The vertical singlet–triplet gap of NF₂⁺, by partitioning

NF₂⁺ lies in the yz plane, with z pointing from N along the bisector of its two equal bonds. It has N–F = 1.24 Å and ∠FNF = 108°. Ĥ is the Coulomb Hamiltonian of 14 electrons (10 more are frozen) in 10 orbitals: 4a₁² 3b₂² 5a₁² 1b₁² 4b₂² 1a₂² 6a₁² of Hartree–Fock (RHF) in cc-pVDZ, and the 3 virtual combinations closest to the STO-3G space. Its rounded integrals define a finite-basis problem, not the continuum one. Energies are in mEh, with totals counted from E(RHF) = −252.739 Eh. The Fock levels are 4a₁ −1487 (66% on F), 3b₂ −1270 (77% on F), 5a₁ −1251 (70% on F), 1b₁ −1204 (75% on F), 4b₂ −1083 (100% on F), 1a₂ −1077 (100% on F), 6a₁ −987 (52% on N), 2b₁ −342 (75% on N), 7a₁ 86 (53% on N) and 5b₂ 89 (61% on N). Percentages are uncertified weights of orbitals on sets of like atoms and, below, of vectors in excitations i → a of the RHF determinant (only the largest are listed). The active orbitals are then relaxed to minimize the mean energy of the two states below (CASSCF), and keep their names.

Bound G = E(triplet) − E(singlet) between the lowest states of each spin in these orbitals (labels in C₂v), from growing sets of perturbatively selected configurations. Bounds are rounded outwards. Widths are taken from the printed bounds; other table entries, intermediate steps and diagnostics use unrounded values.

As an exception, the bounds on G come from the printed bounds on the two energies. The Ritz bound U is rounded up.

Each set starts from the heaviest configuration in its spin's lowest state, as found by an untimed diagonalization. The kept configurations give a Ritz bound U, with residual r. Replacing Ĥ's block among the others by anything smaller gives a lower bound, as a small Schur complement. Two choices are a flat floor q, and a scaled diagonal U + κ(D − U), with D each configuration's mean energy. The best q and κ are found from that whole block, and proved by Cholesky factorizations. For small r, the scaled bound is usually about U − e₂/κ, where e₂ = Σr²/(D − U) is the second-order correction.

The singlet (1294 ¹A₁ states) starts from RHF's occupations. Its largest second-order terms are 20.7 (3b₂ 1b₁ → 2b₁ 5b₂), 11.0 (1a₂ 6a₁ → 2b₁ 5b₂) and 10.9 (1b₁² → 2b₁²). With a residual norm of 500.62 and q = 234, the flat bound is 118.90 − √(115.10² + 500.62²) ≈ −394.8.
kept | ms | U | ‖r‖ | q | flat bound | e₂ | κ | scaled bound | state that limits κ
1 | 1000 | 3.8 | 501 | 234 | −394.8 | 161 | 0.33 | −296.9 | 47% 1b₁ → 2b₁
6 | 990 | −26.1 | 437 | 312 | −326.3 | 114 | 0.36 | −253.2 | 41% 1b₁ → 2b₁
24 | 940 | −80.4 | 322 | 413 | −342.1 | 55.2 | 0.44 | −226.4 | 39% 4b₂² → 2b₁²
88 | 1100 | −122.6 | 163 | 544 | −247.3 | 9.64 | 0.46 | −151.1 | 37% 4b₂² → 2b₁²
239 | 1100 | −130.5 | 85.4 | 678 | −382.4 | 2.12 | 0.51 | −135.6 | 37% 4b₂² → 2b₁²
583 | 2400 | −132.40 | 30.5 | 1221 | −133.26 | 0.233 | 0.63 | −132.82 | 36% 5a₁ 4b₂ 6a₁ → 2b₁² 5b₂
With 239 kept, the scaled bound is 3.0 under the uncertified −132.640, and the flat one 250. Plain U − e₂ is no bound: with 88 kept it gives −132.24, above that −132.640.

The triplet (1748 ³B₁ states) starts from 6a₁ → 2b₁. Its largest second-order terms are 17.0 (5a₁ → 2b₁), 11.0 (3b₂ 4b₂ → 2b₁ 7a₁) and 9.98 (3b₂ 5a₁ → 2b₁ 5b₂). With a residual norm of 491.94 and q = 229, the flat bound is 160.92 − √(68.08² + 491.94²) ≈ −335.8.
kept | ms | U | ‖r‖ | q | flat bound | e₂ | κ | scaled bound | state that limits κ
1 | 3400 | 92.9 | 492 | 229 | −335.8 | 178 | 0.26 | −239.7 | 73% 5a₁ → 2b₁
7 | 3200 | 60.6 | 418 | 525 | −219.6 | 97.8 | 0.40 | −168.3 | 44% 4b₂ 1a₂ → 2b₁²
29 | 2700 | 28.1 | 343 | 525 | −164.2 | 64.1 | 0.42 | −116.7 | 44% 4b₂ 1a₂ → 2b₁²
114 | 2700 | −19.7 | 189 | 534 | −202.5 | 14.0 | 0.52 | −60.0 | 25% 1a₂² → 2b₁ 7a₁
315 | 2600 | −30.0 | 97.6 | 563 | −127.0 | 2.91 | 0.54 | −36.2 | 32% 1a₂² → 2b₁ 7a₁
794 | 5300 | −32.70 | 26.9 | 1430 | −33.31 | 0.174 | 0.63 | −33.02 | 20% 4b₂ 1a₂² → 2b₁ 7a₁ 5b₂
With 315 kept, the scaled bound is 3.3 under the uncertified −32.884, and the flat one 94. Ignoring the signs outside the kept 315, as Gershgorin's discs do, would cut κ from 0.54 to −0.86.

Factorizations show that no other symmetry of either spin in this space falls below its bound. Row by row, with the better lower bound, G lies in [−243.5, 389.8], [−142.2, 313.8], [−36.3, 254.5], [62.6, 131.4], [94.3, 105.6] and [99.38, 100.12]. The last is [2.704, 2.725] eV, with a width of 0.74% of the uncertified |G| = 99.76 mEh. In this space the singlet is lower, as row 4 is the first to show.

Varying ∠FNF, with new orbitals and about 45% kept:
∠FNF | singlet | energy | triplet | energy | G
90° | ¹A₁, 91% RHF's occupations | [−90.75, −90.38] | ³B₁, 91% 6a₁ → 2b₁ | [41.26, 41.60] | [131.64, 132.35]
108° | ¹A₁, 90% RHF's occupations | [−132.82, −132.40] | ³B₁, 92% 6a₁ → 2b₁ | [−33.02, −32.70] | [99.38, 100.12]
130° | ¹A₁, 89% RHF's occupations | [−99.79, −99.32] | ³B₁, 92% 6a₁ → 2b₁ | [−49.26, −48.91] | [50.06, 50.88]
150° | ¹A₁, 85% RHF's occupations | [−24.79, −24.24] | ³B₁, 92% 6a₁ → 2b₁ | [−28.07, −27.66] | [−3.83, −2.87]
170° | ¹A₁, 64% RHF's occupations | [74.25, 74.97] | ³B₁, 86% 6a₁ → 2b₁ | [14.30, 14.66] | [−60.67, −59.59]

So G falls at each step from 90° to 170°, and it has opposite signs at 130° and 150°.